Barta's bound for the XY model on an 18-site fragment of the face-centred cubic lattice

For 18 spins 1/2, H = Σ (−SᵢˣSⱼˣ − SᵢʸSⱼʸ) over 32 bonds: the path 14–15–…–18, 1–2, 1–4, 1–5, 2–4, 2–5, 3–4, 3–7, 4–5, 4–7, 4–9, 5–9, 6–7, 6–11, 6–12, 7–11, 7–12, 7–14, 8–13, 8–15, 8–16, 9–14, 9–15, 10–16, 11–12, 12–14, 13–15, 13–17, 15–17. Bound the lowest energy E with total Sᶻ = 0, and the step from E to the lowest energy with Sᶻ = 1.

Bounds are rounded outwards (lower ones down, upper ones up) unless marked “about”, and the stars' minima are rounded down. Errors and the step's range come from the printed bounds.

Every exchange element is −1/2, though the graph has odd loops, so E ≥ min Hψ/ψ for any ψ > 0 on the 48,620 configurations with 9 spins down. If a counts antiparallel bonds, ψ = 1 has Hψ/ψ = −0.5a. As a is at most 24 and averages 32×2×9×9/(18×17) = 288/17, −12 ≤ E ≤ −8.470.

Take ψ = tᵃ with t = 1.11. Exchanging an antiparallel bond's spins adds −½t^(the change in a) to the diagonal energy. The worst configuration at each a:
a | configurations | down spins of the worst | Hψ/ψ
24 | 8 | {1,2,3,7,8,9,10,12,17} | −½(8t⁻¹ + 6t⁻² + 5t⁻³ + 4t⁻⁴ + t⁻⁶) ≥ −9.452
23 | 124 | {1,2,3,6,8,9,10,12,17} | −½(t + 4 + 7t⁻¹ + 5t⁻² + 3t⁻³ + 3t⁻⁴) ≥ −9.823
22 | 686 | {1,4,6…10,14,17} | −½(2t + 10 + 3t⁻¹ + t⁻² + 4t⁻³ + 2t⁻⁴) ≥ −9.989
21 | 1980 | {1,2,3,6,9,12,15,16,17} | −½(7t + 4 + 5t⁻¹ + 5t⁻²) ≥ −10.167
20 | 4334 | {1,2,3,6,9,11,15,16,17} | −½(t² + 10t + 2 + 4t⁻¹ + 3t⁻²) ≥ −10.186
19 | 6700 | {1,3,5,6,9,11,15,16,17} | −½(2t² + 11t + 4 + t⁻¹ + t⁻²) ≥ −10.194
18 | 7950 | {3,4,5,6,9,11,15,16,17} | −½(t⁴ + t² + 12t + 2 + 2t⁻¹) ≥ −9.936
17 | 7816 | {3…7,9,10,13,17} | −½(2t³ + 5t² + 6t + 3 + t⁻¹) ≥ −9.729
16 | 6696 | {1,5,6,9,12,14,15,16,17} | −½(2t⁴ + 2t³ + 2t² + 8t + 2) ≥ −9.558
15 | 4720 | {1,5,6,8,9,12,14,15,16} | −½(3t⁴ + t³ + 4t² + 5t + 2) ≥ −9.201
14 | 2908 | {1,2,5,6,10,11,12,13,17} | −½(2t⁴ + 5t³ + 4t² + t + 1 + t⁻¹) ≥ −8.907
13 | 1916 | {1,2,5,6,8,10,11,12,13} | −½(2t⁴ + 7t³ + 2t² + 2t) ≥ −8.647
12 | 1256 | {1,2,5,6,8,10,11,12,16} | −½(4t⁴ + 5t³ + 3t²) ≥ −8.304
11 | 728 | {1…8,13} | −½(t⁶ + 2t⁴ + 4t³ + t² + 2t + 1) ≥ −7.415
10 | 436 | {1…5,7,8,10,16} | −½(t⁶ + 3t⁴ + t³ + 3t² + 2t) ≥ −6.855
9 | 204 | {1,2,4,5,8,9,14,15,16} | −½(t⁶ + 4t⁴ + t³ + 2t² + t) ≥ −6.443
8 | 92 | {1,2,4,5,8,9,13,14,15} | −½(t⁶ + 5t⁴ + 2t³) ≥ −6.099
7 | 52 | {1…7,10,11} | −½(2t⁶ + t⁴ + t³ + t² + 2t) ≥ −5.040
6 | 12 | {1…5,7,9,12,14} | −½(2t⁶ + 2t³ + 2t) ≥ −4.349
4 | 2 | {1…7,11,12} | −½(2t⁶ + 2t⁴) ≥ −3.389
So E ≥ −10.194. Raising t worsens the row a = 19, and lowering it a = 21. Numerically, those values of a hold 22% and 14% of the true state's weight.

For comparison, a star of d bonds with Sᶻ = m has its lowest level at −Δ/4 − ½√((d+1)²/4 + (Δ² − 1)m²) if |m| ≤ (d − 1)/2, where Δ = 0 is the zz coupling. Its polarized states, at Δd/4, lie higher. H is half the sum of the stars of 1, 2, 3, 4 and 6 bonds around every site, with the minima −2/4, −½√(1.5² − 1×0.5²), −4/4, −½√(2.5² − 1×0.5²) and −½√(3.5² − 1×0.5²), so E ≥ ½(−2×0.5 − 0.708 − 6×1 − 6×1.225 − 3×1.733) = −10.1285.

The eigenvector certifies −9.17735 ≤ E ≤ −9.17734. Barta's and Rayleigh's bounds, each optimized, with parameters counted after symmetry and errors relative to that upper end:
  tᵃ (1 parameter, 0.2 s): −10.176 (11%) and −8.993 (2.0%)
  a factor per bond (16 parameters, 0.5 s): −9.614 (4.8%) and −9.079 (1.1%)
  + pairs at distance 2 (32 parameters, 2 s): −9.353 (1.9%) and −9.156 (0.23%)
  + all pairs (44 parameters, 2 s): −9.296 (1.3%) and −9.1758 (0.017%)
Rayleigh's best t is about 1.191, and at its unrounded value Barta's bound is about −10.9.

With 8 spins down, such functions give [−9.239, −9.0918]. So by them alone the step lies between −9.239 + 9.1758 = −0.0632 and −9.0918 + 9.296 = 0.2042, which doesn't even show its sign. That sector's eigenvector certifies [−9.09375, −9.09374], and the two eigenvectors narrow the difference to [0.08359, 0.08361].